A lower bound worked in full for chlorine trifluoride (ClF₃) with Cl–F2 and Cl–F3 at 2.1 Å, (4e, 4o)

The model geometry is planar C2v, with these bond lengths in Å: Cl–F1 1.63; Cl–F2, Cl–F3 1.72. Angle: F1–Cl–F2 87°. From there Cl–F2 and Cl–F3 are set to 2.1 Å, the pieces moving rigidly. H is the Coulomb Hamiltonian of 4 electrons in the 4 natural orbitals of a ¹A₁ CASSCF/cc-pVDZ solution, with 20 inner orbitals (9 a₁, 1 a₂, 4 b₁, 6 b₂) kept full.

Orbitals (C2v labels; main atomic weights):
1 (a₁): σ(Cl–F1); F1 2p 62%, Cl 3p 35%
2 (a₁): nonbonding; F2/F3 2p 97%
3 (b₂): σ*(Cl–F2, Cl–F3); F2/F3 2p 78%, Cl 3p 21%
4 (a₁): σ*(Cl–F1); Cl 3p 54%, F1 2p 33%

With E_pq = Σ_σ a†_pσ a_qσ, and leaving out the constant energy of the nuclei and inner orbitals, H = Σ h_pq E_pq + ½ Σ (pq|rs)(E_pq E_rs − δ_qr E_ps). The integrals below, rounded to whole millihartrees (mEh), define this finite model, whose lower bounds say nothing about the continuum. Those not related to them by permutation symmetry are zero.
h₁₁ = −1885, h₂₂ = −1413, h₃₃ = −1305, h₄₄ = −1333, h₁₂ = −20, h₁₄ = 88
(11|11) = 636, (22|22) = 511, (33|33) = 488, (44|44) = 658, (11|22) = 230, (11|33) = 259, (11|44) = 628, (22|33) = 494, (22|44) = 242, (33|44) = 277
(12|12) = 2, (13|13) = 3, (14|14) = 216, (23|23) = 327, (24|24) = 3, (34|34) = 6
(11|12) = 4, (11|14) = −135, (11|24) = −3, (12|14) = −7, (12|22) = 7, (12|24) = 2, (12|33) = 5, (12|44) = 1, (13|23) = 8, (13|34) = 4, (14|22) = 25, (14|24) = −2, (14|33) = 37, (14|44) = −103, (22|24) = 12, (23|34) = 18, (24|33) = 10, (24|44) = −5

Enclose its lowest singlet energy E by a trial state and a certificate short enough to check.

Energy bounds are rounded outwards (lower ones down, upper ones up), and floors on eigenvalues and the certificate's constant are rounded down. Gaps come from the printed energies.

The determinant Φ with occupations |2200⟩ has E₀ = 2h₁₁ + 2h₂₂ + (11|11) + (22|22) + 4(11|22) − 2(12|12) = −4533. These orthogonal functions have its spin:
E₃₂²Φ/2, with coupling to Φ (23|23) = 327, lies −2h₂₂ + 2h₃₃ − (22|22) + (33|33) − 4(11|22) + 4(11|33) + 2(12|12) − 2(13|13) = 307 above it
E₄₁²Φ/2, with coupling to Φ (14|14) = 216, lies −2h₁₁ + 2h₄₄ − (11|11) + (44|44) − 4(11|22) + 4(22|44) + 2(12|12) − 2(24|24) = 1172 above it
E₃₁²E₄₂²Φ/4, with coupling to Φ 0
On Φ and these, H − E₀ has the lower triangle [0; 327, 307; 216, 0, 1172; 0, 216, 327, 1499]. The coefficients 1, −0.63, −0.18, 0.11 give E ≤ −4533 − 354.7078/1.4414 ≤ −4779.08. Full CI, which is numerically exact, gives E ≤ −4779.261, so the correlation energy E₀ − E is 246.261 mEh.

On 4 electrons, H is a sum over pairs of K = (h + h′)/3 + v, where h and h′ act on the pair's two electrons and v is their repulsion. A singlet has on average 3 singlet and 3 triplet pairs. Each costs at least K's lowest eigenvalue for its spin (the D condition). The normalized pair 11 has 2×(−1885)/3 + 636 = −620.7, and 12 has (−1885 − 1413)/3 + 230 ± 2. Here are K's blocks, as rounded lower triangles, each with a floor on its eigenvalues that was proved by exact elimination.
Singlet 11, 12, 14, 22, 24, 33, 44: [−620.7; −3.8, −867.3; −149.4, −10.0, −228.7; 2.0, 0.5, 2.8, −431.0; −9.9, 56.3, −7.7, 17.0, −670.3; 3.0, 11.3, 5.7, 327.0, 25.5, −382.0; 216.0, −2.8, −104.2, 3.0, −7.1, 6.0, −230.7] ≥ −882.7
Singlet 13, 23, 34: [−801.3; 6.3, −85.0; 70.3, 28.0, −596.3] ≥ −823.2
Triplet 12, 14, 24: [−871.3; 4.0, −660.7; −52.3, −3.7, −676.3] ≥ −884.6
Triplet 13, 23, 34: [−807.3; −9.7, −739.0; −62.3, 8.0, −608.3] ≥ −825.9
So E ≥ −3×882.7 − 3×884.6 = −5301.9, a gap of 212% of the correlation energy.

Holes give the Q condition. The full shell has the Fock elements F₁₁ = −1885 + 636 + 2×230 − 2 + 2×259 − 3 + 2×628 − 216 = 764, F₂₂ = −1413 + 511 + 2×230 − 2 + 2×494 − 327 + 2×242 − 3 = 698, F₃₃ = −1305 + 488 + 2×259 − 3 + 2×494 − 327 + 2×277 − 6 = 907, F₄₄ = −1333 + 658 + 2×628 − 216 + 2×242 − 3 + 2×277 − 6 = 1394, F₁₂ = −3, F₁₄ = −32 and F₂₄ = 10, and the energy tr(h + F) = −2173. Its 4 holes have −F for h and the same repulsion, and form 3 singlet and 3 triplet pairs.
Singlet 11, 12, 14, 22, 24, 33, 44: [126.7; 7.1, −255.3; −175.8, −13.3, 124.7; 2.0, 11.3, 2.8, 45.7; −9.9, 37.7, 0, 12.3, −452.3; 3.0, 11.3, 5.7, 327.0, 25.5, −116.7; 216.0, −2.8, −130.6, 3.0, −11.8, 6.0, −271.3] ≥ −462.4
Singlet 13, 23, 34: [−295.0; 14.0, 286.0; 51.7, 24.7, −484.0] ≥ −497.8
Triplet 12, 14, 24: [−259.3; 0.7, −307.3; −33.7, 4.0, −458.3] ≥ −464.0
Triplet 13, 23, 34: [−301.0; −2.0, −368.0; −43.7, 11.3, −496.0] ≥ −506.2
So E ≥ −2173 − 3×497.8 − 3×506.2 = −5185.0, a gap of 165%.

Subtracting squares first does better. Let γ_pq = ⟨E_pq⟩ and Γ_pq,rs = Σ_στ ⟨a†_pσ a†_qτ a_sτ a_rσ⟩ = Γ_qp,sr = Γ_rs,pq in a real state, so that ⟨H⟩ = Σ h_pq γ_pq + ½ Σ (pr|qs) Γ_pq,rs. ‖B‖² is ⟨B†B⟩ summed over any spin components, P†_pq = a†_p↑a†_q↓ + a†_q↑a†_p↓ (one term if p = q), and σ_pq = a†_p σ a_q with Pauli's matrices.
s₁ = ‖P†₁₁ + 0.2P†₄₄ − 0.19P†₁₄‖² = 1.1122 − 1.0361γ₁₁ − 0.0761γ₄₄ + 0.456γ₁₄ + 0.5Γ₁₁,₁₁ + 0.0361Γ₁₄,₁₄ + 0.0361Γ₁₄,₄₁ + 0.02Γ₄₄,₄₄ − 0.38Γ₁₁,₁₄ + 0.2Γ₁₁,₄₄ − 0.076Γ₁₄,₄₄
s₂ = ‖σ₁₁ − 0.03σ₁₂‖² = 3γ₁₁ + 0.0027γ₂₂ − 0.18γ₁₂ − 3Γ₁₁,₁₁ − 0.0018Γ₁₂,₁₂ − 0.0009Γ₁₂,₂₁ + 0.18Γ₁₁,₁₂
s₃ = ‖P†₂₂ + 0.63P†₃₃ + 0.02P†₁₂‖² = 1.3977 − 0.0004γ₁₁ − 1.0004γ₂₂ − 0.3969γ₃₃ − 0.04γ₁₂ + 0.0004Γ₁₂,₁₂ + 0.0004Γ₁₂,₂₁ + 0.5Γ₂₂,₂₂ + 0.19845Γ₃₃,₃₃ + 0.04Γ₁₂,₂₂ + 0.0252Γ₁₂,₃₃ + 0.63Γ₂₂,₃₃
s₄ = ‖P†₂₃ + 0.15P†₁₃‖² = 2.045 − 0.0225γ₁₁ − γ₂₂ − 1.0225γ₃₃ − 0.3γ₁₂ + 0.0225Γ₁₃,₁₃ + 0.0225Γ₁₃,₃₁ + Γ₂₃,₂₃ + Γ₂₃,₃₂ + 0.3Γ₁₃,₂₃ + 0.3Γ₁₃,₃₂
s₅ = ‖P†₁₂ + 0.05P†₃₃ − 0.05P†₂₂‖² = 2.005 − γ₁₁ − 1.0025γ₂₂ − 0.0025γ₃₃ + 0.1γ₁₂ + Γ₁₂,₁₂ + Γ₁₂,₂₁ + 0.00125Γ₂₂,₂₂ + 0.00125Γ₃₃,₃₃ − 0.1Γ₁₂,₂₂ + 0.1Γ₁₂,₃₃ − 0.0025Γ₂₂,₃₃

In ⟨H⟩ − 713.4s₁ − 72.6s₂ − 311s₃ − 80.7s₄ − 2s₅, these coefficients change:
constant: −1.1122×713.4 − 1.3977×311 − 2.045×80.7 − 2.005×2 ≥ −1397.17
γ₁₁: −1885 + 1.0361×713.4 − 3×72.6 + 0.0004×311 + 0.0225×80.7 + 2 ≈ −1359.71
γ₂₂: −1413 − 0.0027×72.6 + 1.0004×311 + 80.7 + 1.0025×2 ≈ −1019.37
γ₃₃: −1305 + 0.3969×311 + 1.0225×80.7 + 0.0025×2 ≈ −1099.04
γ₄₄: −1333 + 0.0761×713.4 ≈ −1278.71
γ₁₂: −40 + 0.18×72.6 + 0.04×311 + 0.3×80.7 − 0.1×2 ≈ 9.52
γ₁₄: 176 − 0.456×713.4 ≈ −149.31
Γ₁₁,₁₁: 318 − 0.5×713.4 + 3×72.6 = 179.1
Γ₁₂,₁₂: 230 + 0.0018×72.6 − 0.0004×311 − 2 ≈ 228.01
Γ₁₂,₂₁: 2 + 0.0009×72.6 − 0.0004×311 − 2 ≈ −0.06
Γ₁₃,₁₃: 259 − 0.0225×80.7 ≈ 257.18
Γ₁₃,₃₁: 3 − 0.0225×80.7 ≈ 1.18
Γ₁₄,₁₄: 628 − 0.0361×713.4 ≈ 602.25
Γ₁₄,₄₁: 216 − 0.0361×713.4 ≈ 190.25
Γ₂₂,₂₂: 255.5 − 0.5×311 − 0.00125×2 ≈ 100
Γ₂₃,₂₃: 494 − 80.7 = 413.3
Γ₂₃,₃₂: 327 − 80.7 = 246.3
Γ₃₃,₃₃: 244 − 0.19845×311 − 0.00125×2 ≈ 182.28
Γ₄₄,₄₄: 329 − 0.02×713.4 ≈ 314.73
Γ₁₁,₁₂: 8 − 0.18×72.6 ≈ −5.07
Γ₁₁,₁₄: −270 + 0.38×713.4 ≈ 1.09
Γ₁₁,₄₄: 216 − 0.2×713.4 = 73.32
Γ₁₂,₂₂: 14 − 0.04×311 + 0.1×2 = 1.76
Γ₁₂,₃₃: 16 − 0.0252×311 − 0.1×2 ≈ 7.96
Γ₁₃,₂₃: 10 − 0.3×80.7 = −14.21
Γ₁₃,₃₂: 16 − 0.3×80.7 = −8.21
Γ₁₄,₄₄: −206 + 0.076×713.4 ≈ −151.78
Γ₂₂,₃₃: 327 − 0.63×311 + 0.0025×2 ≈ 131.08
Sharing each, unrounded, among its equal moments gives new integrals, and a new K.
Singlet 11, 12, 14, 22, 24, 33, 44: [−548.27; −1.34, −565.08; −34.42, −10.00, −86.98; 2.00, 3.49, 2.83, −479.58; −9.90, 2.11, 0.59, 16.97, −521.03; 3.00, 5.63, 5.66, 131.08, 25.46, −368.14; 73.32, −2.83, −142.52, 3.00, −7.07, 6.00, −223.01] ≥ −566.37
Singlet 13, 23, 34: [−561.21; −9.62, −46.54; 16.11, 28.00, −509.58] ≥ −566.40
Triplet 12, 14, 24: [−564.96; 4.00, −467.47; 1.89, 4.59, −527.03] ≥ −565.21
Triplet 13, 23, 34: [−563.58; −1.41, −539.14; −8.11, 8.00, −521.58] ≥ −565.10
So E ≥ −1397.17 − 3×566.40 − 3×565.21 = −4792.00, a gap of 5.2%, and with the short trial state −4792.00 ≤ E ≤ −4779.08.

What each square buys, with the weights optimized afresh each time:
square | E ≥ with those up to it | E ≥ with all but it
s₁ | −4973.1 | −5125
s₂ | −4932.4 | −4973.1
s₃ | −4821.3 | −4897.4
s₄ | −4794.4 | −4821.3
s₅ | −4791.7 | −4794.4

A semidefinite program over all squares of aa, a†a† and a†a (DQG) certifies −4779.557 (a gap of 0.12%, in 0.03 s). Adding T1 and T2′, the sums of two squares of cubic operators whose three-electron terms cancel, gives −4779.262 (exact but for rounding).